A local energy with a node for a quartic-plus-sextic potential on the line

(a) A particle on the line has H = −d²/dx² + V with V = x⁶ + 9x⁴ (ħ²/2m = 1). E₀ < E₁ < … are its levels among even states. Bound the excited level E₁.
(b) E₀ < E₁ < … are its levels among odd states. The rest is as in (a).

Bounds are rounded outwards (lower ones down, upper ones up). Gaps and percentages come from the rounded numbers as printed.

(a) By symmetry all formulas are written for x > 0.

Let ξ = P exp(−∫W dx) have one node in x > 0. States that vanish at ξ's node form a subspace of codimension one, on which Barta's argument works on each side, so E₁ ≥ inf U with U = Hξ/ξ = V + W′ − W² + (2WP′ − P″)/P. W is chosen to cancel the pole, and primes mean d/dx.

Take P = x² − 1/8 and W = 4x. Then
  2WP′ − P″ = 16x² − 2 = 16(x² − 1/8)
  V + W′ − W² = x⁶ + 9x⁴ − 16x² + 4
  U = x⁶ + 9x⁴ − 16x² + 20
  U − 40/3 = x⁶ + 9x⁴ − 16x² + 20/3 = (x² − 2/3)²(x² + 13/3) + 6(x² − 8/9)² ≥ 0
so E₁ ≥ 40/3 > 13.33.

Take P = x² − 3/20 and W = x³ + 191x/60. Then
  2WP′ − P″ = 4x⁴ + 191x²/15 − 2 = (4x² + 40/3)(x² − 3/20)
  V + W′ − W² = 79x⁴/30 − 25681x²/3600 + 191/60
  U = 79x⁴/30 − 11281x²/3600 + 991/60
  U − 467/30 = 79x⁴/30 − 11281x²/3600 + 19/20 = (79/30)(x² − 3/5)² + 19x²/720 + 1/500 ≥ 0
so E₁ ≥ 467/30 > 15.56.

Upper bound. The eigenvalues of H on any two-dimensional subspace, its Ritz values, lie above E₀ and E₁ in turn. Take φ = e^(−2x²) and the orthogonal χ = (x² − 1/8)φ. Matrix elements are taken as (g, Hh) = ∫(g′h′ + Vgh). Averaging over the normalized φ², ⟨xⁿ⁺²⟩/⟨xⁿ⟩ = (n + 1)/8, so ⟨x²⟩ = 1/8, ⟨x⁴⟩ = 3/64, ⟨x⁶⟩ = 15/512, ⟨x⁸⟩ = 105/4096 and ⟨x¹⁰⟩ = 945/32768. Then
  (φ, Hφ) = ⟨x⁶ + 9x⁴ + 16x²⟩ = 15/512 + 27/64 + 2 = 1255/512
  (φ, Hχ) = ⟨x⁸ + 71x⁶/8 + 119x⁴/8 − 10x²⟩ = 105/4096 + 1065/4096 + 357/512 − 5/4 = −547/2048
  (χ, Hχ) = ⟨x¹⁰ + 35x⁸/4 + 881x⁶/64 − 1271x⁴/64 + 25x²/4⟩ = 945/32768 + 3675/16384 + 13215/32768 − 3813/4096 + 25/32 = 8303/16384
  ‖χ‖² = ⟨x⁴ − x²/4 + 1/64⟩ = 3/64 − 1/32 + 1/64 = 1/32
The Ritz values solve (E − 1255/512)(E − 8303/512) = 299209/131072, so E₀ ≤ 4779/512 − √((881/128)² + 299209/131072) < 2.29 and E₁ ≤ 4779/512 + √((881/128)² + 299209/131072) < 16.39.

So 15.56 ≤ E₁ ≤ 16.39, a gap of 6.0% of the spacing E₁ − E₀ (13.8). Numerically (uncertified) E₁ ≈ 16.106. On the same scale the lower bounds 13.33 and 15.56 miss it by 20% and 4.0%, and the upper by 2.1%.

(b) Writing ψ = xf(|x|) makes f a radial function in 3 dimensions, with ∇²f = f″ + 2f′/x and weight x². Below, x stands for |x|.

States that vanish at ξ's node form a subspace of codimension one, on which Barta's argument works on each side, so E₁ ≥ inf U with U = Hξ/ξ = V + div W − W² + (2WP′ − ∇²P)/P and div W = W′ + 2W/x.

Take P = x² − 1/3 and W = 9x/2. Then
  2WP′ − ∇²P = 18x² − 6 = 18(x² − 1/3)
  V + div W − W² = x⁶ + 9x⁴ − 81x²/4 + 27/2
  U = x⁶ + 9x⁴ − 81x²/4 + 63/2
  U − 167/8 = x⁶ + 9x⁴ − 81x²/4 + 85/8 = (x² − 1)²(x² + 85/8) + 3x⁴/8 ≥ 0
so E₁ ≥ 167/8 > 20.87.

Upper bound. Take φ = e^(−9x²/4) and the orthogonal χ = (x² − 1/3)φ. Averaging over the normalized φ², ⟨xⁿ⁺²⟩/⟨xⁿ⟩ = (n + 3)/9, so ⟨x²⟩ = 1/3, ⟨x⁴⟩ = 5/27, ⟨x⁶⟩ = 35/243, ⟨x⁸⟩ = 35/243 and ⟨x¹⁰⟩ = 385/2187. Then
  (φ, Hφ) = ⟨x⁶ + 9x⁴ + 81x²/4⟩ = 35/243 + 5/3 + 27/4 = 8321/972
  (φ, Hχ) = ⟨x⁸ + 26x⁶/3 + 69x⁴/4 − 63x²/4⟩ = 35/243 + 910/729 + 115/36 − 21/4 = −967/1458
  (χ, Hχ) = ⟨x¹⁰ + 25x⁸/3 + 517x⁶/36 − 61x⁴/2 + 49x²/4⟩ = 385/2187 + 875/729 + 18095/8748 − 305/54 + 49/12 = 2741/1458
  ‖χ‖² = ⟨x⁴ − 2x²/3 + 1/9⟩ = 5/27 − 2/9 + 1/9 = 2/27
The Ritz values solve (E − 8321/972)(E − 2741/108) = 935089/157464, so E₀ ≤ 16495/972 − √((4087/486)² + 935089/157464) < 8.22 and E₁ ≤ 16495/972 + √((4087/486)² + 935089/157464) < 25.73.

So 20.87 ≤ E₁ ≤ 25.73, a gap of 28% of the spacing E₁ − E₀ (17.2). Numerically (uncertified) E₁ ≈ 25.345. On the same scale the lower bound misses it by 26%, and the upper by 2.2%.